Raising a lower bound one three-body moment at a time: two Zn–H σ bonds and one empty orbital of ZnH₃⁻

ZnH₃⁻, trigonal planar at the metal. Bond lengths in Å: Zn–H2, Zn–H4 1.58. We keep 4 electrons in 5 atom-centred combinations of RHF/def2-SVP orbitals, and freeze the other 30. They are 1 = sp(Zn→H2), 2 = s(H2), 3 = sp(Zn→H4), 4 = s(H4), 5 = p(Zn).

Let a_p and b_p remove an up and a down electron from orbital p, and E_pq = a_p†a_q + b_p†b_q. Then H = Σ h_pq E_pq + ½ Σ (pq|rs) (E_pq E_rs − δ_qr E_ps) is defined by these rounded integrals, with h_pq = h_qp and (pq|rs) = (qp|rs) = (rs|pq). Any others are set to zero. That can drop small repulsion integrals. With that and the rounding, this H is only a model of the active space. Energies are in millihartree.
h11 = −658, h22 = −989, h33 = −658, h44 = −989, h55 = −669, h12 = −277, h13 = −146, h14 = 12, h23 = 12, h24 = −14, h34 = −277
(11|11) = 364, (11|22) = 380, (11|33) = 288, (11|44) = 238, (11|55) = 317, (22|22) = 827, (22|33) = 238, (22|44) = 190, (22|55) = 267, (33|33) = 364, (33|44) = 380, (33|55) = 317, (44|44) = 827, (44|55) = 267, (55|55) = 364
(12|12) = 16, (13|13) = 28, (14|14) = 3, (15|15) = 44, (23|23) = 3, (25|25) = 2, (34|34) = 16, (35|35) = 44, (45|45) = 2
(11|12) = 3, (11|13) = 17, (11|14) = 7, (11|23) = −3, (11|24) = −2, (11|34) = −8, (22|12) = −39, (22|13) = 10, (22|14) = 10, (22|23) = −9, (22|24) = −6, (22|34) = −10, (33|12) = −8, (33|13) = 17, (33|14) = −3, (33|23) = 7, (33|24) = −2, (33|34) = 3, (44|12) = −10, (44|13) = 10, (44|14) = −9, (44|23) = 10, (44|24) = −6, (44|34) = −39, (55|12) = −4, (55|13) = 13, (55|14) = 3, (55|23) = 3, (55|34) = −4
(12|23) = −2, (13|14) = −3, (13|23) = −3, (13|24) = −2, (14|34) = −2, (15|35) = 21

E₀ is the lowest energy of this finite-basis H for N↑ = 2 up and N↓ = 2 down electrons. Write u_p = a_p†a_p and d_p = b_p†b_p for the occupations. ⟨H⟩ is linear in the moments, the expectation values of normal-ordered products, which make up the reduced density matrices (RDMs). As H is real, we can take the state to be real, so that a product and its adjoint have the same moment. We also average every state over exchanging up and down, so that ⟨d1⟩ = ⟨u1⟩ and so on. Minimizing ⟨H⟩ over all values of the moments that meet a chosen set of necessary conditions is a semidefinite program, and gives a lower bound (the variational 2-RDM method, or bootstrap).

The N-representability conditions that we impose are:
- Sum rules: ⟨(N↑ − 2)X⟩ = ⟨(N↓ − 2)X⟩ = 0, where X is 1, a_p†a_q or b_p†b_q.
- Products of occupations have the moments of some probability distribution over determinants. Any other moment has the box bounds ±0.5.
- The square O†O has ⟨O†O⟩ ≥ 0 for every real combination O of the operators in a chosen basis, so that their moment matrix ⟨A†B⟩ is positive semidefinite. It has a block for each way of changing N↑ and N↓, up to exchanging them: a†a (with b†b and 1), a†b, aa, ba, a†a†, a†b†, a and a†. Complete blocks give the P (pair), Q (hole pair) and G (particle–hole) conditions.

This H is small enough to diagonalize, so we do that first. To make a trial state, we take the main kets of the exact lowest state, and optimize and round their amplitudes. This trial state, which we don't normalize, gives an upper bound. In its kets, pq creates the singlet pair a_p†b_q† + a_q†b_p†, and pp creates a_p†b_p†.
ψ = 200|22 44⟩ + 173|12 44⟩ + 173|22 34⟩ + 151|12 34⟩ + 103|11 44⟩ + 103|22 33⟩ + 90|11 34⟩ + 90|12 33⟩ + 53|11 33⟩ − 16|11 24⟩ − 16|24 33⟩ + 15|14 22⟩ + 15|23 44⟩ − 7|11 23⟩ − 7|14 33⟩ + 6|13 22⟩ + 6|13 44⟩ + 6|24 55⟩ − 5|22 55⟩ − 5|44 55⟩ − 4|12 55⟩ − 4|34 55⟩ + 2|14 55⟩ + 2|23 55⟩
Its energy is U ≈ −2684.157, and its correlation energy, counted from the determinant of its most occupied natural orbitals, is 21. The orbitals hold 0.74, 1.26, 0.74, 1.26 and 0.00 electrons. By the gap we mean U minus the lower bound, and by a gain or loss a rise or fall of the lower bound.

Let T be a product that moves one or two electrons, and let Π project on a pattern of occupations of some spin orbitals that T leaves alone, its spectators. The Cauchy–Schwarz inequality gives |⟨ΠT⟩| ≤ √(⟨ΠT†T⟩⟨ΠTT†⟩), which is the condition from a 2×2 moment matrix. For T = a1†a2, say, T†T = u2(1 − u1) and TT† = u1(1 − u2). So the right side has the probabilities of the determinants that ΠT acts on and leads to, and our distribution gives both. With one spectator for a T that moves two electrons, or two for a T that moves one, the left sides for all the patterns share a single new three-body moment z: the average of T times the spectators' occupations. Each confines z to an interval, and if the intervals don't meet, the minimizer is ruled out.

We start with these operators in the basis:
Complete blocks: aa, ba, a†a†, a†b†
The bound is then −2690.60.

At each step we add one three-body moment with its inequalities. A candidate's conflict is the highest lower end of its intervals minus the lowest upper end, which is never positive in a true state. We work it out for every new moment whose patterns can all occur. Where it is positive, we shortlist the moments with the largest conflicts, the best by a cheap score that uses ψ, and a few at random. We try each candidate by solving again, and keep the best. Those that we show or work through are picked afterwards: the winner, and a random sample of the others. Choices are made before rounding, and ties or very near ties are broken arbitrarily. Gains, losses and computed bounds follow from the rounded gaps, so a very small gain or loss shows as zero. Moments, matrix entries, weights and other diagnostics are each rounded from unrounded values, so they can disagree in the last digits, or show as zero when small. Numbers are computed in floating point unless they are called proved. Proved bounds are rounded outwards, and the windows between them come from the printed numbers, as do percentages. By the minimizer we mean the optimal moments, taken near their analytic centre if they aren't unique.

Step 1. The gap is 6.44. We try 21 candidates, and show 9.
The off-diagonal moments that lower the minimizer's energy most, relative to ψ, are ⟨a1†a3⟩ = 0.047 (0.040 in ψ; coefficient −584 in ⟨H⟩, counting every term with this moment), ⟨a1†a2⟩ = 0.4735 (0.4725 in ψ; coefficient −1108 in ⟨H⟩), ⟨a3†a4⟩ = 0.4735 (0.4725 in ψ; coefficient −1108 in ⟨H⟩) and ⟨a1†b3†b5a5⟩ = −0.010 (−0.004 in ψ; coefficient 84 in ⟨H⟩).
The minimizer's likeliest determinants, leaving out mirror images, have these probabilities (and in ψ): u2u4d2d4 0.15 (0.13), u1u3d2d4 0.10 (0.074), u1u4d2d3 0.081 (0.074), u2u3d2d4 0.079 (0.10), u1u4d2d4 0.079 (0.10), u2u3d2d3 0.032 (0.034), u1u4d1d4 0.032 (0.034).
(a) Take T = a1†a2 and z = ⟨u5d2T⟩. The minimizer has ⟨T⟩ = 0.4735 (0.4725 in ψ; coefficient −1108 in ⟨H⟩), ⟨u5T⟩ = 0.0005 (0.0001 in ψ; coefficient −16 in ⟨H⟩) and ⟨d2T⟩ = 0.3142 (0.3112 in ψ; coefficient −156 in ⟨H⟩).
For u5 = 1 and d2 = 1, |z| ≤ √(0.00022 × 0.00014) = 0.0002.
For u5 = 1 and d2 = 0, |⟨u5T⟩ − z| ≤ √(0.00024 × 0.00042) = 0.0003, so 0.0002 ≤ z ≤ 0.0008.
For u5 = 0 and d2 = 1, |⟨d2T⟩ − z| ≤ √(0.3447 × 0.2787) = 0.3099, so 0.0043 ≤ z ≤ 0.6241.
For u5 = 0 and d2 = 0, |⟨T⟩ − ⟨u5T⟩ − ⟨d2T⟩ + z| ≤ √(0.2787 × 0.08372) = 0.1528, so −0.3116 ≤ z ≤ −0.0060.
The conflict is 0.0103, and adding z gains 3.04.
(b) Take T = a1†a2 and z = ⟨d2d5T⟩. The minimizer has ⟨T⟩ = 0.4735 (0.4725 in ψ; coefficient −1108 in ⟨H⟩), ⟨d2T⟩ = 0.3142 (0.3112 in ψ; coefficient −156 in ⟨H⟩) and ⟨d5T⟩ = 0.0005 (0.00010 in ψ; coefficient −16 in ⟨H⟩).
For d2 = 1 and d5 = 1, |z| ≤ √(0.00022 × 0.00014) = 0.0002.
For d2 = 1 and d5 = 0, |⟨d2T⟩ − z| ≤ √(0.3447 × 0.2787) = 0.3099, so 0.0043 ≤ z ≤ 0.6241.
For d2 = 0 and d5 = 1, |⟨d5T⟩ − z| ≤ √(0.00024 × 0.00042) = 0.0003, so 0.0002 ≤ z ≤ 0.0008.
For d2 = 0 and d5 = 0, |⟨T⟩ − ⟨d2T⟩ − ⟨d5T⟩ + z| ≤ √(0.2787 × 0.08372) = 0.1528, so −0.3116 ≤ z ≤ −0.0060.
The conflict is 0.0103, and adding z gains 2.93.
Other candidates:
T | spectators | conflict | gain
a1†a2 | u3, d2 | 0.0065 | 2.78
a1†a2 | d1, d5 | 0.010 | 2.37
a2†a3 | u1, d1 | 0.022 | 0.63
a3†a4 | u2, d4 | 0.0066 | 2.80
a1†b3†b4a2 | u4 | 0.00064 | 0.00
a1†b3†b4a3 | u4 | 0.021 | 0.77
a4†b5†b4a5 | u1 | 0.00046 | 0.00
We keep T = a1†a2 with spectators u5 and d2.

Step 2. The gap is 3.40. We try 20 candidates, and show 10.
(a) Take T = a3†a4 and z = ⟨d4d5T⟩. The minimizer has ⟨T⟩ = 0.4730 (0.4725 in ψ; coefficient −1108 in ⟨H⟩), ⟨d4T⟩ = 0.3115 (0.31121 in ψ; coefficient −156 in ⟨H⟩) and ⟨d5T⟩ = 0.0000 (0.00010 in ψ; coefficient −16 in ⟨H⟩).
For d4 = 1 and d5 = 1, |z| ≤ √(0.000012 × 0.000012) = 0.0000.
For d4 = 1 and d5 = 0, |⟨d4T⟩ − z| ≤ √(0.3523 × 0.2747) = 0.3111, so 0.0004 ≤ z ≤ 0.6226.
For d4 = 0 and d5 = 1, |⟨d5T⟩ − z| ≤ √(0.000017 × 0.00039) = 0.0001, so −0.0001 ≤ z ≤ 0.0001.
For d4 = 0 and d5 = 0, |⟨T⟩ − ⟨d4T⟩ − ⟨d5T⟩ + z| ≤ √(0.2739 × 0.08997) = 0.1570, so −0.3185 ≤ z ≤ −0.0045.
The conflict is 0.0049, and adding z gains 1.07.
(b) Take T = a1†b4†b3a2 and z = ⟨u3T⟩. The minimizer has ⟨T⟩ = 0.2196 (0.223 in ψ; coefficient 0 in ⟨H⟩).
For u3 = 1, |z| ≤ √(0.04909 × 0.1205) = 0.0769.
For u3 = 0, |⟨T⟩ − z| ≤ √(0.1712 × 0.1021) = 0.1322, so 0.0874 ≤ z ≤ 0.3518.
The conflict is 0.0105, and adding z gains 0.30.
Other candidates:
T | spectators | conflict | gain
a1†a2 | u3, d2 | 0.0053 | 0.22
a1†a2 | u4, d1 | 0.0049 | 0.12
a1†a3 | u2, d3 | 0.010 | 0.09
a3†a4 | u2, d3 | 0.0054 | 1.05
a3†a4 | u5, d4 | 0.0048 | 1.07
a3†a4 | d1, d4 | 0.0050 | 1.11
a1†b3†b2a4 | d1 | 0.020 | 0.09
a1†b3†b2a4 | d4 | 0.020 | 0.09
We keep T = a3†a4 with spectators d1 and d4.

Step 3. The gap is 2.290. We try 19 candidates, and show 8.
Off the diagonal, the energy is lowered most by ⟨a1†b3†b1a3⟩ = −0.033 (0.000 in ψ; coefficient 56 in ⟨H⟩), ⟨a1†b4†b2a3⟩ = 0.034 (−0.001 in ψ; coefficient −8 in ⟨H⟩), ⟨a1†a4†a3a2⟩ = 0.192 (0.224 in ψ; coefficient 8 in ⟨H⟩) and ⟨a2†a4⟩ = −0.033 (−0.038 in ψ; coefficient −56 in ⟨H⟩).
Take T = a1†b3†b2a4 and z = ⟨d4T⟩. The minimizer has ⟨T⟩ = −0.039 (0.00 in ψ; coefficient 0 in ⟨H⟩).
For d4 = 1, |z| ≤ √(0.18 × 0) = 0.000.
For d4 = 0, |⟨T⟩ − z| ≤ √(0.00044 × 0.026) = 0.003, so −0.042 ≤ z ≤ −0.036.
The conflict is 0.036, and adding z gains 0.306.
Other candidates:
T | spectators | conflict | gain
a3†a4 | u1, d3 | 0.0049 | 0.309
a3†a4 | u2, d4 | 0.0048 | 0.410
a1†b3†b1a3 | u2 | 0.033 | 0.432
a1†b3†b1a3 | u4 | 0.033 | 0.432
a2†b3†b2a3 | u4 | 0.027 | 0.196
a1†b4†b2a3 | d1 | 0.034 | 0.431
a1†b4†b2a4 | d1 | 0.0059 | 0.021
We keep T = a1†b3†b1a3 with spectator u2.

Step 4. The gap is 1.858. We try 14 candidates, and show 9.
The minimizer's likeliest determinants, leaving out mirror images, have these probabilities (and in ψ): u2u4d2d4 0.19 (0.13), u1u3d2d4 0.12 (0.074), u1u4d2d3 0.088 (0.074), u1u4d1d4 0.068 (0.034), u2u3d2d4 0.062 (0.10), u1u4d2d4 0.047 (0.10), u2u3d2d3 0.037 (0.034).
(a) Take T = a1†a2 and z = ⟨d2d3T⟩. The minimizer has ⟨T⟩ = 0.4722 (0.4725 in ψ; coefficient −1108 in ⟨H⟩), ⟨d2T⟩ = 0.3107 (0.3112 in ψ; coefficient −156 in ⟨H⟩) and ⟨d3T⟩ = 0.1717 (0.1742 in ψ; coefficient −32 in ⟨H⟩).
For d2 = 1 and d3 = 1, |z| ≤ √(0.09909 × 0.1033) = 0.1012.
For d2 = 1 and d3 = 0, |⟨d2T⟩ − z| ≤ √(0.2564 × 0.1683) = 0.2077, so 0.1030 ≤ z ≤ 0.5184.
For d2 = 0 and d3 = 1, |⟨d3T⟩ − z| ≤ √(0.1372 × 0.02736) = 0.0613, so 0.1104 ≤ z ≤ 0.2330.
For d2 = 0 and d3 = 0, |⟨T⟩ − ⟨d2T⟩ − ⟨d3T⟩ + z| ≤ √(0.1351 × 0.06847) = 0.0962, so −0.0860 ≤ z ≤ 0.1064.
The conflict is 0.0092, and adding z gains 0.000.
(b) Take T = a3†a4 and z = ⟨u2d4T⟩. The minimizer has ⟨T⟩ = 0.4722 (0.47255 in ψ; coefficient −1108 in ⟨H⟩), ⟨u2T⟩ = 0.2914 (0.298 in ψ; coefficient −40 in ⟨H⟩) and ⟨d4T⟩ = 0.3109 (0.3112 in ψ; coefficient −156 in ⟨H⟩).
For u2 = 1 and d4 = 1, |z| ≤ √(0.2408 × 0.1515) = 0.1910.
For u2 = 1 and d4 = 0, |⟨u2T⟩ − z| ≤ √(0.1831 × 0.05200) = 0.0976, so 0.1938 ≤ z ≤ 0.3890.
For u2 = 0 and d4 = 1, |⟨d4T⟩ − z| ≤ √(0.1150 × 0.1201) = 0.1175, so 0.1934 ≤ z ≤ 0.4284.
For u2 = 0 and d4 = 0, |⟨T⟩ − ⟨u2T⟩ − ⟨d4T⟩ + z| ≤ √(0.0892 × 0.04365) = 0.0624, so 0.0677 ≤ z ≤ 0.1925.
The conflict is 0.0028, and adding z gains 0.234.
Other candidates:
T | spectators | conflict | gain
a1†a2 | u3, d1 | 0.011 | 0.115
a1†a2 | u3, d2 | 0.011 | 0.180
a1†a2 | u4, d1 | 0.011 | 0.117
a1†a2 | u4, d2 | 0.011 | 0.184
a1†a2 | d2, d4 | 0.0081 | 0.004
a1†a3 | u4, d2 | 0.0033 | 0.017
a2†a3 | u5, d1 | 0.00022 | 0.005
We keep T = a3†a4 with spectators u2 and d4.

Step 5. The gap is 1.624. We try 15 candidates, and show 8.
(a) Take T = a1†a2 and z = ⟨u4d1T⟩. The minimizer has ⟨T⟩ = 0.4720 (0.4725 in ψ; coefficient −1108 in ⟨H⟩), ⟨d1T⟩ = 0.1615 (0.16155 in ψ; coefficient 12 in ⟨H⟩) and ⟨u4T⟩ = 0.2976 (0.2984 in ψ; coefficient −40 in ⟨H⟩).
For u4 = 1 and d1 = 1, |z| ≤ √(0.1571 × 0.07586) = 0.1092.
For u4 = 1 and d1 = 0, |⟨u4T⟩ − z| ≤ √(0.2422 × 0.1527) = 0.1923, so 0.1053 ≤ z ≤ 0.4899.
For u4 = 0 and d1 = 1, |⟨d1T⟩ − z| ≤ √(0.1136 × 0.02121) = 0.0491, so 0.1124 ≤ z ≤ 0.2106.
For u4 = 0 and d1 = 0, |⟨T⟩ − ⟨d1T⟩ − ⟨u4T⟩ + z| ≤ √(0.1148 × 0.1174) = 0.1161, so −0.1290 ≤ z ≤ 0.1032.
The conflict is 0.0092, and adding z gains 0.001.
(b) Take T = a1†a2 and z = ⟨u4d2T⟩. The minimizer has ⟨T⟩ = 0.4720 (0.4725 in ψ; coefficient −1108 in ⟨H⟩), ⟨u4T⟩ = 0.2976 (0.2984 in ψ; coefficient −40 in ⟨H⟩) and ⟨d2T⟩ = 0.3106 (0.3112 in ψ; coefficient −156 in ⟨H⟩).
For u4 = 1 and d2 = 1, |z| ≤ √(0.2421 × 0.1540) = 0.1931.
For u4 = 1 and d2 = 0, |⟨u4T⟩ − z| ≤ √(0.1572 × 0.07450) = 0.1082, so 0.1894 ≤ z ≤ 0.4058.
For u4 = 0 and d2 = 1, |⟨d2T⟩ − z| ≤ √(0.1135 × 0.1173) = 0.1154, so 0.1952 ≤ z ≤ 0.4260.
For u4 = 0 and d2 = 0, |⟨T⟩ − ⟨u4T⟩ − ⟨d2T⟩ + z| ≤ √(0.1148 × 0.02127) = 0.0494, so 0.0868 ≤ z ≤ 0.1856.
The conflict is 0.0096, and adding z gains 0.002.
Other candidates:
T | spectators | conflict | gain
a1†a2 | d1, d4 | 0.0088 | 0.000
a1†a2 | d2, d4 | 0.0095 | 0.000
a1†a3 | d3, d5 | 0.00037 | 0.022
a2†a3 | u4, d1 | 0.0049 | 0.029
a2†b2†b4a3 | u5 | 0.00090 | 0.000
a2†b3†b5a5 | d1 | 0.00035 | 0.000
We keep T = a2†a3 with spectators u4 and d1.

Step 6. The gap is 1.595. We try 18 candidates, and show 8.
Take T = a1†a3 and z = ⟨d1d5T⟩. The minimizer has ⟨T⟩ = 0.04317 (0.0404 in ψ; coefficient −584 in ⟨H⟩), ⟨d1T⟩ = 0.01550 (0.0139 in ψ; coefficient 68 in ⟨H⟩) and ⟨d5T⟩ = 0.00074 (−0.0001 in ψ; coefficient 52 in ⟨H⟩).
For d1 = 1 and d5 = 1, |z| ≤ √(0 × 0.00029) = 0.00000.
For d1 = 1 and d5 = 0, |⟨d1T⟩ − z| ≤ √(0.1108 × 0.07225) = 0.08947, so −0.07397 ≤ z ≤ 0.10497.
For d1 = 0 and d5 = 1, |⟨d5T⟩ − z| ≤ √(0.00102 × 0.000257) = 0.00051, so 0.00023 ≤ z ≤ 0.00125.
For d1 = 0 and d5 = 0, |⟨T⟩ − ⟨d1T⟩ − ⟨d5T⟩ + z| ≤ √(0.1195 × 0.1585) = 0.13763, so −0.16456 ≤ z ≤ 0.11070.
The conflict is 0.00023, and adding z gains 0.019.
Other candidates:
T | spectators | conflict | gain
a1†a2 | d2, d3 | 0.0073 | 0.006
a1†a2 | d2, d4 | 0.0061 | 0.003
a3†a4 | d2, d3 | 0.0011 | 0.029
a1†a3†a4a2 | d1 | 0.0066 | 0.027
a1†b3†b5a5 | u2 | 0.0054 | 0.028
a2†b3†b5a5 | u1 | 0.0072 | 0.030
a1†b5†b1a5 | u4 | 0.00054 | 0.070
We keep T = a1†b5†b1a5 with spectator u4.

Step 7. The gap is 1.525. We try 20 candidates, and show 9.
Off the diagonal, the energy is lowered most by ⟨a1†a3⟩ = 0.0428 (0.0404 in ψ; coefficient −584 in ⟨H⟩), ⟨a1†b3†b1a3⟩ = −0.007 (0.000 in ψ; coefficient 56 in ⟨H⟩), ⟨a1†b3†b5a5⟩ = −0.008 (−0.004 in ψ; coefficient 84 in ⟨H⟩) and ⟨a1†b1†b5a5⟩ = −0.0080 (−0.0047 in ψ; coefficient 88 in ⟨H⟩).
The minimizer's likeliest determinants, leaving out mirror images, have these probabilities (and in ψ): u2u4d2d4 0.16 (0.13), u1u3d2d4 0.10 (0.074), u1u4d2d3 0.10 (0.074), u2u3d2d4 0.068 (0.10), u1u4d2d4 0.065 (0.10), u1u4d1d4 0.062 (0.034), u2u3d2d3 0.056 (0.034).
(a) Take T = a1†a2 and z = ⟨d1d3T⟩. The minimizer has ⟨T⟩ = 0.47205 (0.4725 in ψ; coefficient −1108 in ⟨H⟩), ⟨d1T⟩ = 0.16140 (0.16155 in ψ; coefficient 12 in ⟨H⟩) and ⟨d3T⟩ = 0.17446 (0.17415 in ψ; coefficient −32 in ⟨H⟩).
For d1 = 1 and d3 = 1, |z| ≤ √(0.1051 × 0.03293) = 0.05883.
For d1 = 1 and d3 = 0, |⟨d1T⟩ − z| ≤ √(0.1654 × 0.06375) = 0.10269, so 0.05871 ≤ z ≤ 0.26409.
For d1 = 0 and d3 = 1, |⟨d3T⟩ − z| ≤ √(0.1264 × 0.1025) = 0.11382, so 0.06064 ≤ z ≤ 0.28828.
For d1 = 0 and d3 = 0, |⟨T⟩ − ⟨d1T⟩ − ⟨d3T⟩ + z| ≤ √(0.2311 × 0.1677) = 0.19686, so −0.33305 ≤ z ≤ 0.06067.
The conflict is 0.00181, and adding z gains 0.001.
(b) Take T = a1†a3 and z = ⟨u2d3T⟩. The minimizer has ⟨T⟩ = 0.04276 (0.0404 in ψ; coefficient −584 in ⟨H⟩), ⟨u2T⟩ = 0.02134 (0.0202 in ψ; coefficient 48 in ⟨H⟩) and ⟨d3T⟩ = 0.01477 (0.0139 in ψ; coefficient 68 in ⟨H⟩).
For u2 = 1 and d3 = 1, |z| ≤ √(0.0604 × 0.0000518) = 0.00177.
For u2 = 1 and d3 = 0, |⟨u2T⟩ − z| ≤ √(0.1679 × 0.001958) = 0.01813, so 0.00321 ≤ z ≤ 0.03947.
For u2 = 0 and d3 = 1, |⟨d3T⟩ − z| ≤ √(0.002098 × 0.09983) = 0.01447, so 0.00030 ≤ z ≤ 0.02924.
For u2 = 0 and d3 = 0, |⟨T⟩ − ⟨u2T⟩ − ⟨d3T⟩ + z| ≤ √(0.0006878 × 0.1291) = 0.00942, so −0.01607 ≤ z ≤ 0.00277.
The conflict is 0.00144, and adding z gains 0.057.
Other candidates:
T | spectators | conflict | gain
a1†a2 | u3, d1 | 0.0013 | 0.000
a1†a2 | u3, d2 | 0.0015 | 0.004
a1†a2 | d2, d4 | 0.0014 | 0.000
a1†a3 | u4, d3 | 0.0017 | 0.010
a1†a3 | u4, d4 | 0.0017 | 0.011
a1†b3†b2a4 | u3 | 0.0080 | 0.025
a1†b3†b2a4 | d4 | 0.0074 | 0.016
We keep T = a1†a3 with spectators u2 and d3.

Step 8. The gap is 1.468. We try 19 candidates, and show 7.
Take T = a1†b4†b2a3 and z = ⟨d1T⟩. The minimizer has ⟨T⟩ = 0.0124 (−0.001 in ψ; coefficient −8 in ⟨H⟩).
For d1 = 1, |z| ≤ √(0.000224 × 0.060) = 0.0037.
For d1 = 0, |⟨T⟩ − z| ≤ √(0.059 × 0.000217) = 0.0036, so 0.0088 ≤ z ≤ 0.0160.
The conflict is 0.0051, and adding z gains 0.043.
Other candidates:
T | spectators | conflict | gain
a1†a2 | u3, d1 | 0.00076 | 0.001
a1†a2 | u3, d2 | 0.0011 | 0.020
a1†a3 | u4, d1 | 0.0016 | 0.007
a1†a3 | u4, d4 | 0.0013 | 0.008
a3†a4 | u1, d4 | 0.00083 | 0.046
a1†b3†b2a4 | d4 | 0.0078 | 0.014
We keep T = a3†a4 with spectators u1 and d4.

Step 9. The gap is 1.422. We try 19 candidates, and show 6.
Off the diagonal, the energy is lowered most by ⟨a1†a3⟩ = 0.0417 (0.0404 in ψ; coefficient −584 in ⟨H⟩), ⟨a1†b3†b1a3⟩ = −0.010 (0.000 in ψ; coefficient 56 in ⟨H⟩), ⟨a1†b3†b5a5⟩ = −0.008 (−0.004 in ψ; coefficient 84 in ⟨H⟩) and ⟨a1†b1†b5a5⟩ = −0.0077 (−0.0047 in ψ; coefficient 88 in ⟨H⟩).
Take T = a1†a3 and z = ⟨u2d1T⟩. The minimizer has ⟨T⟩ = 0.04169 (0.0404 in ψ; coefficient −584 in ⟨H⟩), ⟨d1T⟩ = 0.01490 (0.0139 in ψ; coefficient 68 in ⟨H⟩) and ⟨u2T⟩ = 0.02077 (0.0202 in ψ; coefficient 48 in ⟨H⟩).
For u2 = 1 and d1 = 1, |z| ≤ √(0.1012 × 0.001635) = 0.01286.
For u2 = 1 and d1 = 0, |⟨u2T⟩ − z| ≤ √(0.1275 × 0.0003219) = 0.00641, so 0.01436 ≤ z ≤ 0.02718.
For u2 = 0 and d1 = 1, |⟨d1T⟩ − z| ≤ √(0.0002288 × 0.0597) = 0.00370, so 0.01120 ≤ z ≤ 0.01860.
For u2 = 0 and d1 = 0, |⟨T⟩ − ⟨d1T⟩ − ⟨u2T⟩ + z| ≤ √(0.002121 × 0.1693) = 0.01895, so −0.02497 ≤ z ≤ 0.01293.
The conflict is 0.00150, and adding z gains 0.018.
Other candidates:
T | spectators | conflict | gain
a1†a3 | u4, d1 | 0.0034 | 0.023
a1†a4 | u3, d4 | 0.0033 | 0.056
a2†a3 | u1, d2 | 0.0025 | 0.048
a1†b3†b2a4 | d1 | 0.0086 | 0.032
a1†b5†b3a5 | d2 | 0.00025 | 0.028
We keep T = a1†a4 with spectators u3 and d4.

Step 10. The gap is 1.366. We try 20 candidates, and show 11.
The minimizer's likeliest determinants, leaving out mirror images, have these probabilities (and in ψ): u2u4d2d4 0.17 (0.13), u1u4d2d3 0.10 (0.074), u1u3d2d4 0.10 (0.074), u2u3d2d4 0.067 (0.10), u1u4d1d4 0.066 (0.034), u1u4d2d4 0.060 (0.10), u2u3d2d3 0.051 (0.034).
(a) Take T = a1†a3 and z = ⟨u2d2T⟩. The minimizer has ⟨T⟩ = 0.04183 (0.0404 in ψ; coefficient −584 in ⟨H⟩), ⟨u2T⟩ = 0.02069 (0.0202 in ψ; coefficient 48 in ⟨H⟩) and ⟨d2T⟩ = 0.02708 (0.0265 in ψ; coefficient 40 in ⟨H⟩).
For u2 = 1 and d2 = 1, |z| ≤ √(0.1184 × 0.0007298) = 0.00930.
For u2 = 1 and d2 = 0, |⟨u2T⟩ − z| ≤ √(0.1098 × 0.001239) = 0.01166, so 0.00903 ≤ z ≤ 0.03235.
For u2 = 0 and d2 = 1, |⟨d2T⟩ − z| ≤ √(0.001705 × 0.1629) = 0.01667, so 0.01041 ≤ z ≤ 0.04375.
For u2 = 0 and d2 = 0, |⟨T⟩ − ⟨u2T⟩ − ⟨d2T⟩ + z| ≤ √(0.000718 × 0.06591) = 0.00688, so −0.00094 ≤ z ≤ 0.01282.
The conflict is 0.00111, and adding z gains 0.005.
(b) Take T = a1†b4†b2a3 and z = ⟨d1T⟩. The minimizer has ⟨T⟩ = 0.0122 (−0.001 in ψ; coefficient −8 in ⟨H⟩).
For d1 = 1, |z| ≤ √(0.000189 × 0.067) = 0.0036.
For d1 = 0, |⟨T⟩ − z| ≤ √(0.052 × 0.000212) = 0.0033, so 0.0089 ≤ z ≤ 0.0155.
The conflict is 0.0053, and adding z gains 0.045.
Other candidates:
T | spectators | conflict | gain
a1†a2 | u3, d1 | 0.0027 | 0.002
a1†a2 | u4, d2 | 0.0029 | 0.020
a1†a2 | d1, d2 | 0.00050 | 0.037
a1†a2 | d1, d3 | 0.0034 | 0.002
a1†a2 | d1, d4 | 0.0026 | 0.002
a1†a2 | d2, d4 | 0.0030 | 0.010
a3†a4 | d2, d4 | 0.00068 | 0.016
a3†a4 | d3, d4 | 0.00069 | 0.021
a1†b5†b3a5 | d4 | 0.00030 | 0.036
We keep T = a1†b4†b2a3 with spectator d1.

Step 11. The gap is 1.321. We try 20 candidates, and show 7.
Off the diagonal, the energy is lowered most by ⟨a1†a3⟩ = 0.0415 (0.0404 in ψ; coefficient −584 in ⟨H⟩), ⟨a1†b3†b1a3⟩ = −0.009 (0.000 in ψ; coefficient 56 in ⟨H⟩), ⟨a1†b3†b5a5⟩ = −0.008 (−0.004 in ψ; coefficient 84 in ⟨H⟩) and ⟨a1†b1†b5a5⟩ = −0.0075 (−0.0047 in ψ; coefficient 88 in ⟨H⟩).
Take T = a1†a2 and z = ⟨u4d2T⟩. The minimizer has ⟨T⟩ = 0.4721 (0.4725 in ψ; coefficient −1108 in ⟨H⟩), ⟨u4T⟩ = 0.2984 (0.298445 in ψ; coefficient −40 in ⟨H⟩) and ⟨d2T⟩ = 0.3108 (0.3112 in ψ; coefficient −156 in ⟨H⟩).
For u4 = 1 and d2 = 1, |z| ≤ √(0.2395 × 0.1570) = 0.1939.
For u4 = 1 and d2 = 0, |⟨u4T⟩ − z| ≤ √(0.1604 × 0.07095) = 0.1067, so 0.1917 ≤ z ≤ 0.4051.
For u4 = 0 and d2 = 1, |⟨d2T⟩ − z| ≤ √(0.1166 × 0.1144) = 0.1155, so 0.1953 ≤ z ≤ 0.4263.
For u4 = 0 and d2 = 0, |⟨T⟩ − ⟨u4T⟩ − ⟨d2T⟩ + z| ≤ √(0.1117 × 0.02466) = 0.0525, so 0.0846 ≤ z ≤ 0.1896.
The conflict is 0.0057, and adding z gains 0.020.
Other candidates:
T | spectators | conflict | gain
a1†a2 | d1, d4 | 0.0048 | 0.002
a1†a2 | d2, d4 | 0.0053 | 0.016
a1†a3†a4a2 | d2 | 0.0069 | 0.012
a1†b3†b4a3 | u2 | 0.0073 | 0.001
a2†b3†b4a4 | u1 | 0.0063 | 0.001
a1†b4†b3a2 | u3 | 0.00075 | 0.003
We keep T = a1†a2 with spectators u4 and d2.

With 11 three-body moments, the bound is −2685.458 and the gap is 1.301. We stop here to keep the program small. This is what each of the earlier moments is now worth:
T | spectators | gain when added | loss if removed now
a1†a2 | u5, d2 | 3.04 | 0.052
a3†a4 | d1, d4 | 1.11 | 0.002
a1†b3†b1a3 | u2 | 0.432 | 0.000
a3†a4 | u2, d4 | 0.234 | 0.120
a2†a3 | u4, d1 | 0.029 | 0.043
a1†b5†b1a5 | u4 | 0.070 | 0.061
a1†a3 | u2, d3 | 0.057 | 0.027
a3†a4 | u1, d4 | 0.046 | 0.090
a1†a4 | u3, d4 | 0.056 | 0.053
a1†b4†b2a3 | d1 | 0.045 | 0.045
For comparison, complete P, Q and G conditions with our distribution over determinants but none of these inequalities would leave a gap of 0.593. Adding the T1 and T2 conditions as well, ⟨O†O + OO†⟩ ≥ 0 for every cubic O, would leave 0.164.

The sum-of-squares certificate for the conditions that we chose, rounded to rational numbers and verified in exact arithmetic, proves E₀ ≥ −2685.458.

With the trial state, we have proved −2685.458 ≤ E₀ ≤ −2684.156, a window of 1.302, or 6.2% of ψ's correlation energy. Our earlier diagonalization gave E₀ ≈ −2684.321, so the lower bound is off by 1.137 and the upper by 0.165.